At which order in the interaction does each density-matrix bound fail? Cyclobutanone (C₄H₆O), (10e, 9o)

The model geometry is C2v, with these bond lengths in Å: C1–O 1.20; C1–C2, C1–C4 1.51; C2–C3, C3–C4 1.54; C2–H1, C2–H2, C4–H5, C4–H6 1.09; C3–H3, C3–H4 1.09. Angles: C4–C3–C2 90°, H3–C3–C2 114°, H1–C2–C3 116°. Dihedrals: H1–C2–C3–C4 116°, C4–C3–C2–C1 0°, O–C1–C2–C3 180°, H3–C3–C2–C1 about 116°. H is the Coulomb Hamiltonian of 10 electrons in the 9 active orbitals of a ¹A₁ CASSCF/def2-SVP solution, with 14 inner orbitals (7 a₁, 1 a₂, 2 b₁, 4 b₂) kept full. The orbitals listed are the canonical Hartree–Fock orbitals of this H. This finite model is defined by its integrals in double precision, and its lower bounds say nothing about the continuum.

Orbitals (C2v labels; main atomic weights):
1 (a₁): σ(C1–O); O 2s 65%, C1 2p 22%
2 (a₁): σ(C2–C3, C3–C4); C2/C4 2p 29%, C3 2p 20%, O 2p 20%
3 (a₁): σ(C–O, C–C); O 2p 51%, C2/C4 2p 16%, C3 2p 9%
4 (b₂): σ(C2–C3, C3–C4); C3 2p 50%, C2/C4 2p 41%
5 (b₁): π(C1–O); O 2p 67%, C1 2p 32%
6 (b₁): π*(C1–O); C1 2p 60%, O 2p 32%
7 (b₂): σ*(C2–C3, C3–C4); C3 2p 47%, C2/C4 2p 36%
8 (a₁): σ*(C2–C3, C3–C4); C2/C4 2p 34%, C3 2s 26%, C3 2p 23%
9 (a₁): σ*(C1–O); C1 2p 26%, C1 2s 25%, O 2p 22%, non-valence 10%

The determinant Φ with occupations |222220000⟩ lies at −229.6205 hartree. E is H's lowest singlet eigenvalue, in millihartree (mEh) from there, and −E will be called the correlation energy. Now let F be Φ's Fock operator and H(λ) = F + λ(H − F), with integrals again in double precision. E(λ) is its lowest singlet eigenvalue minus ⟨Φ|H(λ)|Φ⟩. How do the lower bounds on E(λ)/λ² depend on λ?

Energy bounds are rounded outwards (lower ones down, upper ones up). The gaps and percentages that follow come from the printed numbers.

⟨H⟩ is linear in the one- and two-electron density matrices (the moments), so its minimum under conditions that every state obeys is a lower bound, here certified in interval arithmetic. The minimizing moments are called the optimum. With annihilators a, occupations n = a†a and their total N, ⟨B†B⟩ ≥ 0 for any linear combination B of monomials aa (D), a†a† (Q) or a†a (G). For aaa (T1) or a†aa (T2), the three-electron terms cancel in ⟨B†B + BB†⟩ ≥ 0. The moments are spin-invariant, and obey the sum rules ⟨X(N − 10)⟩ = ⟨XS_z⟩ = 0 for X = 1 or a†a.

The orbital energies are −1374, −747, −639, −540, −520, 341, 678, 740, 1071 mEh. As λ → 0, E/λ² tends to the MP2 energy. In it, moving electrons i,j → a,b gives −c(x² + y² − xy)/Δ, with the repulsion integrals x = (i,a|j,b) and y = (i,b|j,a), the rise Δ in orbital energies, and c = 1, 2 or 4 orderings of the indices. The largest terms are:
5,5 → 6,6: (5,6|5,6) = 183, so −183²/1722 = −19.4
3,5 → 6,9: (3,6|5,9) = −7 and (3,9|5,6) = −100, so −4×(7² + 100² − 7×100)/2571 = −14.5
1,5 → 6,9: (1,6|5,9) = −32 and (1,9|5,6) = −98, so −4×(32² + 98² − 32×98)/3306 = −9.1
2,4 → 7,8: (2,7|4,8) = −46 and (2,8|4,7) = −80, so −4×(46² + 80² − 46×80)/2705 = −7.2
4,4 → 7,7: (4,7|4,7) = 121, so −121²/2436 = −6.0
2,5 → 6,9: (2,6|5,9) = 5 and (2,9|5,6) = 54, so −4×(5² + 54² − 5×54)/2679 = −4.0
3,4 → 7,8: (3,7|4,8) = −31 and (3,8|4,7) = −55, so −4×(31² + 55² − 31×55)/2597 = −3.5
From unrounded integrals, all terms add up to −85.25 (uncertified).

Bounds on E/λ², from above by the numerically exact full-CI state Ψ, with each gap as a share of that correlation energy. Pauli caps each spin orbital at one electron, and – was not solved.
λ | weight of Φ | upper | D+Pauli | DQ | DG | DQG | DQG+T1 | DQG+T1+T2
1/32 | 0.99997 | −85.793 | −165626 (192953%) | −416 (385%) | −91.42 (6.6%) | −87.382 (1.9%) | −86.225 (0.50%) | –
1/16 | 0.99986 | −86.346 | −83997 (97180%) | −408 (373%) | −92.04 (6.6%) | −87.957 (1.9%) | −86.769 (0.49%) | –
1/8 | 0.9994 | −87.4793 | −43230 (49317%) | −393 (349%) | −93.33 (6.7%) | −89.146 (1.9%) | −87.890 (0.47%) | −87.4797 (0.00046%)
1/4 | 0.9976 | −89.8577 | −22891 (25375%) | −367 (308%) | −96.08 (6.9%) | −91.681 (2.0%) | −90.274 (0.46%) | −89.8590 (0.0014%)
1/2 | 0.9892 | −95.1414 | −12745 (13296%) | −326 (243%) | −102.43 (7.7%) | −97.47 (2.4%) | −95.743 (0.63%) | −95.1487 (0.0077%)
1 | 0.942 | −108.7468 | −7758 (7034%) | −733 (574%) | −120.03 (10%) | −113.01 (3.9%) | −110.291 (1.4%) | −108.8308 (0.077%)
2 | 0.453 | −169.943 | −4734 (2686%) | −1863 (996%) | −209.8 (23%) | −180.38 (6.1%) | −173.65 (2.2%) | −170.704 (0.45%)
−1/2 | 0.9930 | −77.5104 | −23571 (30310%) | −652 (741%) | −82.61 (6.6%) | −79.380 (2.4%) | −78.537 (1.3%) | −77.5137 (0.0043%)
−1 | 0.977 | −71.1989 | −13085 (18278%) | −2733 (3739%) | −76.92 (8.0%) | −74.93 (5.2%) | −73.68 (3.5%) | −71.2457 (0.066%)
seconds at λ = 1 | – | – | 0.4 | 0.5 | 0.7 | 0.6 | 1.6 | 9.4

If a gap in E goes as λᵖ, then doubling λ multiplies the gap in E/λ² by 2ᵖ⁻².
conditions | λ | p
D+Pauli | 1/32 to 1/16 | 2 + log₂(83910.654/165540.207) = 1.0
DQ | 1/32 to 1/16 | 2 + log₂(321.654/330.207) = 2.0
DG | 1/32 to 1/16 | 2 + log₂(5.694/5.627) = 2.0
DQG | 1/32 to 1/16 | 2 + log₂(1.611/1.589) = 2.0
DQG+T1 | 1/32 to 1/16 | 2 + log₂(0.423/0.432) = 2.0
DQG+T1+T2 | 1/2 to 1 | 2 + log₂(0.0840/0.0073) = 5.5
To judge by these couplings: D+Pauli fails already at first order; DQ, DG, DQG and DQG+T1 get the second-order (MP2) term wrong; DQG+T1+T2 has an error that falls much faster than λ².

An eigenvalue is the least value of a condition's mean square over B with coefficients of norm 1. These are uncertified, like the moments below (– if above −10⁻⁵).
λ | 1/8 | 1/4 | 1/2 | 1 | 2 | −1/2 | −1
G at the DQ optimum | −0.011 | −0.039 | −0.14 | −2.9 | −3.0 | −0.34 | −2.8
T1 at the DQG optimum | −0.00006 | −0.00029 | −0.0013 | −0.0062 | −0.050 | −0.00092 | −0.0031
T2 at the DQG optimum | −0.00011 | −0.00048 | −0.0023 | −0.013 | −0.090 | −0.0018 | −0.0054

At λ = 1/4, the DQ optimum violates G, for example on orbitals 6 [π*(C1–O)] and 9 [σ*(C1–O)]. For B = a†₆↑a₉↑, B†B = (1−n₆↑)n₉↑ = n₉↑ − n₆↑n₉↑ has the rounded mean 0.000 in Ψ, but −0.003 in that optimum.

At λ = 1/4, the DQG optimum violates T1, for example on orbitals 4 [σ(C2–C3, C3–C4)], 5 [π(C1–O)] and 7 [σ*(C2–C3, C3–C4)]. For B = a₇↑a₅↑a₄↑ (braces are anticommutators), {B†, B} = n₄↑n₅↑n₇↑ + (1−n₄↑)(1−n₅↑)(1−n₇↑) = 1 − n₄↑ − n₅↑ − n₇↑ + n₄↑n₅↑ + n₄↑n₇↑ + n₅↑n₇↑ has the mean 0.00006 in Ψ, but −0.00012 in that optimum.

At λ = 1/4, the DQG optimum violates T2, for example on orbitals 2 [σ(C2–C3, C3–C4)], 3 [σ(C–O, C–C)], 5 [π(C1–O)] and 8 [σ*(C2–C3, C3–C4)]. Take B₁ = a†₅↑a₈↑a₃↑ and B₂ = a†₅↑a₈↑a₂↑.
rounded mean of | Ψ | DQG
{B₁†, B₁} = n₃↑(1−n₅↑)n₈↑ + (1−n₃↑)n₅↑(1−n₈↑) = n₅↑ − n₃↑n₅↑ + n₃↑n₈↑ − n₅↑n₈↑ | 0.00023 | 0.00019
{B₂†, B₂} = n₂↑(1−n₅↑)n₈↑ + (1−n₂↑)n₅↑(1−n₈↑) | 0.00011 | 0.00002
{B₁†, B₂} = [(1−n₅↑)n₈↑ − n₅↑(1−n₈↑)]a†₃↑a₂↑ = −(n₅↑ − n₈↑)a†₃↑a₂↑ | −0.00008 | −0.00022
In the last column the cross term's size exceeds the Cauchy–Schwarz limit √(0.00019×0.00002) = 0.00006. For B = B₁ + B₂, ⟨B†B + BB†⟩ = 0.00019 + 0.00002 − 2×0.00022 = −0.00023, against 0.00018 in Ψ.

At λ = 2, the DQ optimum violates G, for example on orbitals 3 [σ(C–O, C–C)], 8 [σ*(C2–C3, C3–C4)] and 9 [σ*(C1–O)]. Take B₁ = a†₉↑a₈↓ and B₂ = a†₃↑a₈↓.
rounded mean of | Ψ | DQ
B₁†B₁ = n₈↓(1−n₉↑) = n₈↓ − n₈↓n₉↑ | 0.104 | −0.209
B₂†B₂ = (1−n₃↑)n₈↓ = n₈↓ − n₃↑n₈↓ | 0.034 | −0.299
B₁†B₂ = −n₈↓a†₃↑a₉↑ | −0.002 | −0.752
The last column's −0.299 for B₂ is already impossible, and the cross term makes it worse. For B = B₁ + B₂, ⟨B†B⟩ = −0.209 − 0.299 − 2×0.752 = −2.012, against 0.134 in Ψ.

At λ = −1, the DG optimum violates Q, for example on orbitals 5 [π(C1–O)] and 6 [π*(C1–O)]. Take B₁ = a†₆↑a†₆↓ and B₂ = a†₅↑a†₅↓.
rounded mean of | Ψ | DG
B₁†B₁ = (1−n₆↑)(1−n₆↓) = 1 − n₆↑ − n₆↓ + n₆↑n₆↓ | 0.9841 | 0.9834
B₂†B₂ = (1−n₅↑)(1−n₅↓) = 1 − n₅↑ − n₅↓ + n₅↑n₅↓ | 0.0070 | 0.0065
B₁†B₂ = a₆↓a₆↑a†₅↑a†₅↓ = a†₅↑a†₅↓a₆↓a₆↑ | 0.0824 | 0.0881
In the last column the cross term's size exceeds the Cauchy–Schwarz limit √(0.9834×0.0065) = 0.0800. For B = B₁ − 9B₂, ⟨B†B⟩ = 0.9834 + 81×0.0065 − 18×0.0881 = −0.0759, against 0.0679 in Ψ.

The DQ gap is 55 times the DG gap with repulsion (λ = 1), and 465 times it with attraction (λ = −1).